Three protons and four neutrons in the 0f7/2 shell with a schematic force: bounds on the lowest I = 1/2, T = 1/2 level

Three protons and four neutrons occupy one j = 7/2 orbit, a finite basis of 16 states. In MeV,
H = −2 n₀ + n₁ − n₂ + 3 n₃ − 3 n₄ − 3 n₅ + 2 n₆ + n₇,
where n_J counts the pairs of angular momentum J = 0, …, 7 (isospin 1 for even J, 0 for odd). Bound E, the lowest of the seven levels with total spin I = 1/2 and isospin T = 1/2.

Bounds are rounded outwards (lower ones down, upper ones up), and the certificate's collected terms down. Gaps and percentages come from the printed numbers.

⟨H⟩ depends only on the mean n_J ≥ 0, so minimizing it under any conditions that every state obeys bounds E from below. There are 7·6/2 = 21 pairs, so E ≥ 21·(−3) = −63. Written as a sum over pairs, T² fixes Y = n₀ + n₂ + n₄ + n₆ at T(T + 1)/2 + 3·7·5/8 = 27/2. Likewise I² fixes X = 2 n₁ + 6 n₂ + 12 n₃ + 20 n₄ + 30 n₅ + 42 n₆ + 56 n₇ at I(I + 1) + 7·5·j(j + 1) = 3/4 + 2205/4 = 552. These sum rules give −54.24, at n₄ = 27/2, n₅ = 69/13 and n₇ = 57/26.

The square of the rank-k multipole operator (k = 2, …, 7) can't be negative. Recoupled into pairs, it is G_k = 7 + 2 Σ R_k(J) n_J ≥ 0, with R_k(J) = −8(−1)^J{7/2 7/2 J; 7/2 7/2 k} (a 6j symbol). The isovector one (k ≥ 1) is G′_k = 21 + 2 (Σ_(J even) − 3 Σ_(J odd)) R_k(J) n_J ≥ 0. The SO(5) quasi-spin Casimir gives n₀ = [(7 − v)(15 − v)/4 + t(t + 1) − 3/4]/8 at seniority v and reduced isospin t. State counting allows (v, t) = (3, 1/2), (5, 3/2), (5, 1/2) and (7, 1/2), with n₀ = 3/2, 1, 5/8 and 0, so n₀ ≤ 3/2.

Of these 14 inequalities the minimum violates four. Each step imposes the violated one that raises the bound most. Bounds come from the unrounded minima.
1. G₂ = 7 + (210 n₀ + 170 n₁ + 98 n₂ + 10 n₃ − 70 n₄ − 110 n₅ − 70 n₆ + 98 n₇)/105 is −5.51 there. Imposing G₂ ≥ 0 gives E ≥ −48.87, at n₀ ≈ 1.32, n₄ ≈ 12.18, n₅ = 189/44 and n₇ = 141/44. In its place, G′₅ (which was −2.8) would give −50.43, G₅ (which was −1.1) would give −52.77 and G₆ (which was −0.68) would give −53.12.
2. G′₁ = 21 − (126 n₀ − 354 n₁ + 102 n₂ − 234 n₃ + 46 n₄ − 18 n₅ − 42 n₆ + 294 n₇)/63 is −4.26 there. Imposing G′₁ ≥ 0 gives E ≥ −46.21, at n₀ ≈ 0.478, n₁ ≈ 0.731, n₄ ≈ 13.02, n₅ ≈ 3.42 and n₇ ≈ 3.35. In its place, G₅ (which was −3.3) would give −46.91 and G′₅ (which was −2.2) would give −47.65.
3. G₅ = 7 − (6006 n₀ + 286 n₁ − 3146 n₂ + 78 n₃ + 2678 n₄ − 2178 n₅ + 742 n₆ − 98 n₇)/3003 is −3.05 there. Imposing G₅ ≥ 0 gives E ≥ −43.95, at n₁ ≈ 0.624, n₂ ≈ 1.12, n₄ ≈ 12.10, n₅ ≈ 3.64, n₆ ≈ 0.278 and n₇ ≈ 3.23. In its place, G₆ (which was −0.35) would give −46.13.
4. G₆ = 7 + (858 n₀ − 286 n₁ − 286 n₂ + 442 n₃ − 286 n₄ + 106 n₅ − 22 n₆ + 2 n₇)/429 is −1.33 there. Imposing G₆ ≥ 0 gives E ≥ −43.73, at n₀ ≈ 0.351, n₁ ≈ 0.443, n₂ ≈ 1.08, n₄ ≈ 11.50, n₅ ≈ 4.02, n₆ ≈ 0.570 and n₇ ≈ 3.04.
Now all 14 hold. For a certificate, subtract the conditions with rounded multipliers, collect terms, and give all 21 pairs the lowest coefficient:
H ≥ H − 2.031 G₂ − 0.6988 G′₁ − 0.7941 G₅ − 0.1685 G₆ − 2.923 (Y − 27/2) − 0.1549 (X − 552)
≥ 89.3353 − 6.3362 n₀ − 6.3368 n₁ − 6.3362 n₂ − 1.8008 n₃ − 6.3363 n₄ − 6.3366 n₅ − 6.3359 n₆ − 6.3357 n₇
≥ 89.3353 − 21·6.3368 ≥ −43.74. The unrounded certificate, which isn't printed, proves the stronger −43.73.
Leaving out one group at a time, the linear program falls to −50.04 without the even-rank G_k, to −46.91 without the G′_k and to −46.13 without the odd-rank G_k, and can spare seniority.

Trial states in this sector bound E from above. One of greatest G₂, with n_J ≈ 0.80, 0.95, 4.43, 1.88, 3.27, 1.40, 5.00, 3.28, gives E ≤ −0.18. The best I = 1/2, T = 1/2 vector in 313 determinants (60 ms), with n_J ≈ 0.41, 0.59, 2.52, 1.14, 7.36, 3.19, 3.20, 2.58, gives E ≤ −22.01. The best vector's excess of 21.73 MeV over −43.74 comes from the certificate's terms (multiplier times value in the unrounded state), led by 2.031·3.26 for G₂ (30%), 0.6988·9.28 for G′₁ (30%), 4.536·1.14 for n₃ (24%), 0.7941·3.77 for G₅ (14%) and 0.1685·2.64 for G₆ (2%).

For O of the form a†a†a† (T1) or a†a†a (T2), the three-body terms of O†O + OO† ≥ 0 cancel, which leaves 37 matrix conditions on the n_J, of size ≤ 8. Step 4 violates 18, above all T2 at rank 5/2 and isospin 1/2. That one implies 52 n₀ + 124 n₁ + 68 n₂ + 136 n₃ − 29 n₄ − 34 n₅ − 2 n₆ + 21 n₇ ≥ 0, where step 4 has −261, and this cut alone gives −32.94. With all 37, a minimum (uncertified) has n_J ≈ 0.52, 0.49, 2.14, 0.71, 8.32, 3.66, 2.53, 2.63.
conditions | E ≥ | gap | time
sum rules | −54.24 | 166% | <1 ms
linear program | −43.73 | 112% | 2 ms
+ T1 | −32.46 | 54% | 20 ms
+ T2 | −28.78 | 35% | 50 ms
Gaps to the upper bound are shares of the 19.40 MeV of binding below −2.61, the mean energy of all T = 1/2 states. So −28.78 ≤ E ≤ −22.01 MeV, with the lower bound from the T2 row, whose own certificate isn't printed.

For 7 nucleons and I = 1/2, each isospin has its own value of Y, and so its own two lower bounds and upper bound:
T | levels | linear program | + T1, T2 | E ≤
1/2 | 7 | −43.73 | −28.78 | −22.01
3/2 | 4 | −39.35 | −25.31 | −14.53
5/2 | 1 | −28.32 | −19.41 | −12.86
The best trial state has T = 1/2, but these figures don't exclude T = 3/2 as the lowest.